Is there a gap in a four-state chain with the moves 01 ↔ 10, 03 ↔ 21 and 23 ↔ 32?

Each site of an infinite chain has the states |0⟩, |1⟩, |2⟩, |3⟩, and H = Σhᵢ, where hᵢ acts on 2 consecutive sites as P₁ + P₂ + P₃ + P₄, with orthogonal projectors on
P₁: 3|01⟩ − |10⟩
P₂: |03⟩ − 2|21⟩
P₃: |23⟩ + |32⟩
P₄: the span of |20⟩, |31⟩
Bound Δ, the infimum of the positive spectrum over all finite defects and domain walls between zero-energy states.

Lower bounds on the levels εₘ are rounded down.

The moves conserve the counts N(1) − N(2) and N(1) + N(3). Up to period 3, the repeating patterns on which no term acts are 0, 1, 2 and 3.

On 3 sites, h₁+h₂ splits the strings on which it acts into connected classes. Those with the lowest nonzero levels are:
001 010 100 (and 1 more with this spectrum): [[9,−3,0], [−3,10,−3], [0,−3,1]]/10, eigenvalues 0, 7/10, 13/10
023 032 212: [[5,5,0], [5,7,−4], [0,−4,8]]/10, characteristic polynomial x(10x² − 20x + 9), eigenvalues 0, (10 − √10)/10, (10 + √10)/10
030 201 210: [[2,0,−4], [0,19,−3], [−4,−3,9]]/10, characteristic polynomial (x − 1)(50x² − 100x + 1), eigenvalues (10 − 7√2)/10, 1, (10 + 7√2)/10
031 211 (and 1 more with this spectrum): [[6,−2], [−2,4]]/5, characteristic polynomial 5x² − 10x + 4, eigenvalues (5 − √5)/5, (5 + √5)/5
223 232 322 (and 1 more with this spectrum): [[1,1,0], [1,2,1], [0,1,1]]/2, eigenvalues 0, 1/2, 3/2
230 320: [[1,1], [1,3]]/2, characteristic polynomial 2x² − 4x + 1, eigenvalues (2 − √2)/2, (2 + √2)/2
231 303 321: [[15,0,5], [0,2,−4], [5,−4,13]]/10, characteristic polynomial (x − 1)(10x² − 20x + 1), eigenvalues (10 − 3√10)/10, 1, (10 + 3√10)/10
301 310: [[9,−3], [−3,11]]/10, characteristic polynomial 10x² − 20x + 9, eigenvalues (10 − √10)/10, (10 + √10)/10

Lower bounds. Let εₘ be the least nonzero level of m consecutive terms with open ends. Terms more than 1 apart commute, so their products are ≥ 0, and ‖h‖ ≤ 1. Squaring the block and adding its translates, as Knabe did, then gives Δ ≥ (mεₘ − 1)/(m − 1), which no length below makes positive. A semidefinite program also looks for a γ for which H² − γH splits into positive m-term pieces and positive distant products, so Δ ≥ γ.
m | largest matrix | εₘ ≥ | in the class of | unknowns in the program | γ | seconds
2 | 3 | 0.0100 | 030 | 5 | fails (≈ −0.29) | 0.02
3 | 6 | 0.00921 | 0130 | 56 | fails (≈ −0.010) | 0.08
4 | 10 | 0.00912 | 01130 | 401 | none | 0.3
5 | 20 | 0.00911 | 011130 | – | not run | 0.3

Upper bounds. H maps a finite defect in such patterns only to other shapes and positions of it, and any positive level among these is at least Δ (z is the Bloch phase per step, tried at ±1). A search of dozens of defects for low levels gave these examples:
- …000 333… and …000 21 333… form a closed class, which stays in place. On it 5H = [[1,−2], [−2,4]]. Here there is 1 zero mode, and the next level is 1.
- …000 1 000… only hops, in steps of 1. On it 10H = 10 − 3z − 3z⁻¹. At z = 1 this is 2/5.
- …222 3 222… only hops, in steps of 1. On it 2H = 2 + z + z⁻¹. Its rank is 0 at z = −1 but 1 at z = 1. So a band rises continuously from zero, as about 0.50 times the squared change in wave number.

Hence Δ = 0, and no block of any length could give a positive bound.